A nuclear rotor with two frozen quasiparticles at spin 17: bounds from sums of squares

A rigid core with rotational constants a_k = 5, 2, 3 carries a fixed angular momentum j = (9/2, 0, 13/2). Its energy is Σ a_k (S_k − j_k)², less the constant 228. On the 35 states of S = 17, with [S_x, S_y] = iS_z,
H = 5 S_x² + 2 S_y² + 3 S_z² − 45 S_x − 39 S_z.
Bound the lowest eigenvalue E.

Bounds are rounded outwards (lower ones down, upper ones up). Gaps and percentages come from the printed numbers, unless stated otherwise.

A coherent state along the unit vector n has ⟨S_x²⟩ = 280.5 n_x² + 8.5, so ⟨H⟩ = 1402.5 n_x² + 561 n_y² + 841.5 n_z² − 765 n_x − 663 n_z + 85. At n = (0.41, 0, √0.8319), E ≤ 102.5. At the unrounded minimum the curvatures of ⟨H⟩/S are 9.833 and 97.55, so harmonic fluctuations would lower its 102.43 by (√97.55 − √9.833)²/4, to 91.07 (uncertified). With m the projection on the unrounded best n, the states m = 16 and 15 lie 53.7 and 107 above m = 17, and |⟨17|H|15⟩| ≈ 31.5. Mixing m ≥ 15 gives E ≤ 93.85, m ≥ 13 gives E ≤ 91.90, m ≥ 9 gives E ≤ 91.32 and m ≥ 1 gives E ≤ 91.30.

Berezin–Lieb. H is an integral over coherent-state projectors, which resolve the identity, of a function found by S_x → 18 n_x and S_x² → 18·18.5 n_x² − 9. So E is at least that function's minimum on the sphere. The function is 1665 n_x² + 666 n_y² + 999 n_z² − 810 n_x − 702 n_z − 90. Adding −619.38 (n² − 1) and completing squares, E ≥ −90 + 619.38 − 405²/1045.62 − 351²/379.62 ≥ 47.9.

Real squares. Adding −1.8 times the Casimir S_x² + S_y² + S_z² = 306 gives H − 550.8 = 3.2 S_x² + 0.2 S_y² + 1.2 S_z² − 45 S_x − 39 S_z. Completing each square, E ≥ 550.8 − 22.5²/3.2 − 19.5²/1.2 ≥ 75.7. Equality would need the sharp values S_x ≈ 7.03, S_y = 0 and S_z = 16.25, against ΔS_x ΔS_y ≥ |⟨S_z⟩|/2 = 8.125.

Complex squares are positive too, and bring in the commutators:
A = 3.26 S_x + 0.88 iS_y − 22.42, A†A = 10.6276 S_x² + 0.7744 S_y² − 146.1784 S_x − 2.8688 S_z + 502.6564,
B = 1.26 S_z − 0.16 iS_y − 19.06, B†B = 0.0256 S_y² + 1.5876 S_z² − 0.2016 S_x − 48.0312 S_z + 363.2836.
With −1.74 times the Casimir,
H − 532.44 = 3.26 S_x² + 0.26 S_y² + 1.26 S_z² − 45 S_x − 39 S_z = A†A/3.26 + B†B/1.26 + r S_y² − 22.42²/3.26 − 19.06²/1.26,
where r = 0.26 − 0.88²/3.26 − 0.16²/1.26 ≈ 0.0021 > 0. So E ≥ 532.44 − 22.42²/3.26 − 19.06²/1.26 ≥ 89.93.

Diagonalization gives E ≤ 91.2921, which is about 11.1 below the best coherent state's 102.43. Gaps are shares of that 11.1. The ground state's unrounded moments give ⟨A†A/3.26⟩ ≈ 0.33, ⟨B†B/1.26⟩ ≈ 0.98 and ⟨r S_y²⟩ ≈ 0.050. The harmonic estimate is too low by 2.0%. The best sums of squares of polynomials of degree d in the spin give these bounds, beside the (uncertified) moments of their dual solutions. Each row has its own certificate, which isn't printed, so d = 1 can beat the rounded squares above.
d | operators | E ≥ | gap | ⟨S_x²⟩ | ⟨S_y²⟩ | ⟨S_z²⟩ | ⟨S_x⟩ | ⟨S_z⟩ | time
1 | 4 | 89.9909 | 12% | 49.34 | 27.77 | 228.89 | 6.88 | 15.11 | 20 ms
2 | 9 | 91.2916 | 0.0045% | 50.01 | 23.57 | 232.42 | 6.89 | 15.20 | 60 ms
exact | – | 91.2920 | – | 50.01 | 23.56 | 232.43 | 6.89 | 15.20 | –

For other spins, with the linear terms multiplied by S/17, the energy, that scale and each method's gap are below. The row S = 17 uses the figures above, and the others unrounded ones.
S | E ≤ | scale | Berezin–Lieb | real squares | d = 1 | d = 2
4 | 13.8 | 2.09 | 544% | 187% | 44% | ≤0.01%
17/2 | 34.6 | 5.15 | 433% | 156% | 22% | ≤0.01%
17 | 91.3 | 11.1 | 391% | 140% | 12% | 0.0045%
34 | 273.2 | 23.3 | 365% | 130% | 6.2% | ≤0.01%
68 | 911.4 | 47.9 | 352% | 125% | 3.2% | ≤0.01%